Replacing the long-range repulsion in the anion of acrylic acid by a short-range lower bound

The neutral parent is C₃H₄O₂, with the SMILES C=CC(=O)O. Its five heavy atoms, numbered in that order, have one π orbital each, and the four bonds are 1–2–3–4 and 3–5. The Hamiltonian is H = −t Σ hᵢⱼ + Σ εᵢnᵢ + U Σ nᵢ↑nᵢ↓ + Σ Vᵢⱼ(nᵢ − zᵢ)(nⱼ − zⱼ), where hᵢⱼ = Σσ (c†ᵢσ cⱼσ + h.c.) hops along a bond. Here t = 2.4 eV and U = 8 eV. The site energy εᵢ is −4 eV on oxygen 4, −10 eV on oxygen 5, and 0 elsewhere. The core charge zᵢ is 2 on atom 5, and 1 elsewhere. The geometry is idealized as flat, with bonds of 1.4 Å and 120° angles; 1–2–3–5 is trans. The last sum has each pair of atoms once. At r Å apart, Vᵢⱼ is the screened form U/(2√(1 + 0.6117r²)) rounded to 0.01 eV, which at the shortest distances gives 2.70 eV at 1.40 Å, 1.87 eV at 2.42 Å and 1.66 eV at 2.80 Å.

E₀ is the lowest energy of this finite Pariser–Parr–Pople model with seven π electrons. How much of the repulsion can a short-range model keep, while staying below it as an operator?

Bounds are rounded outwards (lower ones down, upper ones up), and the uniform repulsion W is rounded down. Errors come from the printed numbers.

Up to one-body terms the repulsion is ½Σᵢⱼ Vᵢⱼnᵢnⱼ, with Vᵢᵢ = U. Its rows are:
atom 1: 8.00, 2.70, 1.87, 1.66, 1.31
atom 2: 2.70, 8.00, 2.70, 1.87, 1.87
atom 3: 1.87, 2.70, 8.00, 2.70, 2.70
atom 4: 1.66, 1.87, 2.70, 8.00, 1.87
atom 5: 1.31, 1.87, 2.70, 1.87, 8.00

Put xᵢ = nᵢ − ρᵢ, with ρ = (1.12, 1.15, 1, 1.79, 1.94) rounded from the density of H's numerical ground state and adjusted so that Σxᵢ = 0; all eigenvalues below are on such neutral vectors. If V − W is positive semidefinite on them, dropping ½x·(V − W)x can only lower the energy. This is Onsager's argument, and it leaves the repulsion W and a one-body potential. The simpler model's ground state, tried in the full H, also gives an upper bound. A uniform on-site W can be as large as V's least eigenvalue, 4.768 eV, whose charge pattern is (0.29, −0.51, 0.73, −0.29, −0.22). With W = 4.76 eV, the dropped term's mean in H's numerical ground state is spread over V's eigenvectors as follows.

eigenvalue v | ⟨x²⟩ along it | ½(v − 4.76)⟨x²⟩
4.768 | 0.5159 | 0.002
5.410 | 0.3274 | 0.106
6.130 | 0.1580 | 0.108
7.192 | 0.1676 | 0.204

A small semidefinite program then chooses, for each of two ranges, a W that is positive semidefinite on neutral vectors and makes that mean nearly least, and V − W ⪰ 0 is checked exactly after rounding. The table has each entry where some W isn't 0.

atom or pair | V | W on-site | W up to one bond
1 | 8.00 | 4.84 | 6.81
2 | 8.00 | 5.03 | 6.29
3 | 8.00 | 4.23 | 5.33
4 | 8.00 | 5.73 | 5.84
5 | 8.00 | 6.25 | 5.68
1–2 | 2.70 | 0 | 1.34
2–3 | 2.70 | 0 | 0.52
3–4 | 2.70 | 0 | 0.32
3–5 | 2.70 | 0 | 0.40

Each interacting model's energy is certified by Cholesky factorization in every spin sector, in about 0.02 s. The best determinant found gives −17.692 eV, which is 0.381 eV above the last row's upper bound. Errors are measured from that bound, as shares of this correlation energy.

W | largest eigenvalue of V − W | dropped term's mean in H's state | Σ⟨nᵢ↑nᵢ↓⟩ in the simpler model | E₀ ≥ | E₀ ≤ | lower bound's error
none (Hartree) | 7.19 | 3.202 | 2.48 | −22.310 | −16.849 | 1112%
uniform on-site | 2.43 | 0.420 | 2.37 | −18.523 | −18.042 | 118%
on-site | 2.11 | 0.324 | 2.37 | −18.415 | −18.055 | 90%
up to one bond | 0.55 | 0.038 | 2.35 | −18.113 | −18.073 | 10%
all of V | 0.00 | 0.000 | 2.35 | −18.074 | −18.073 | –

Cutting V off in the fluctuations x, while keeping the one-body potential, isn't safe. Taking U alone or U and the bonds' Vᵢⱼ as W leaves least eigenvalues of −3.23 and −2.98 eV in V − W, and gives energies of about −16.787 and −17.907 eV, both above E₀.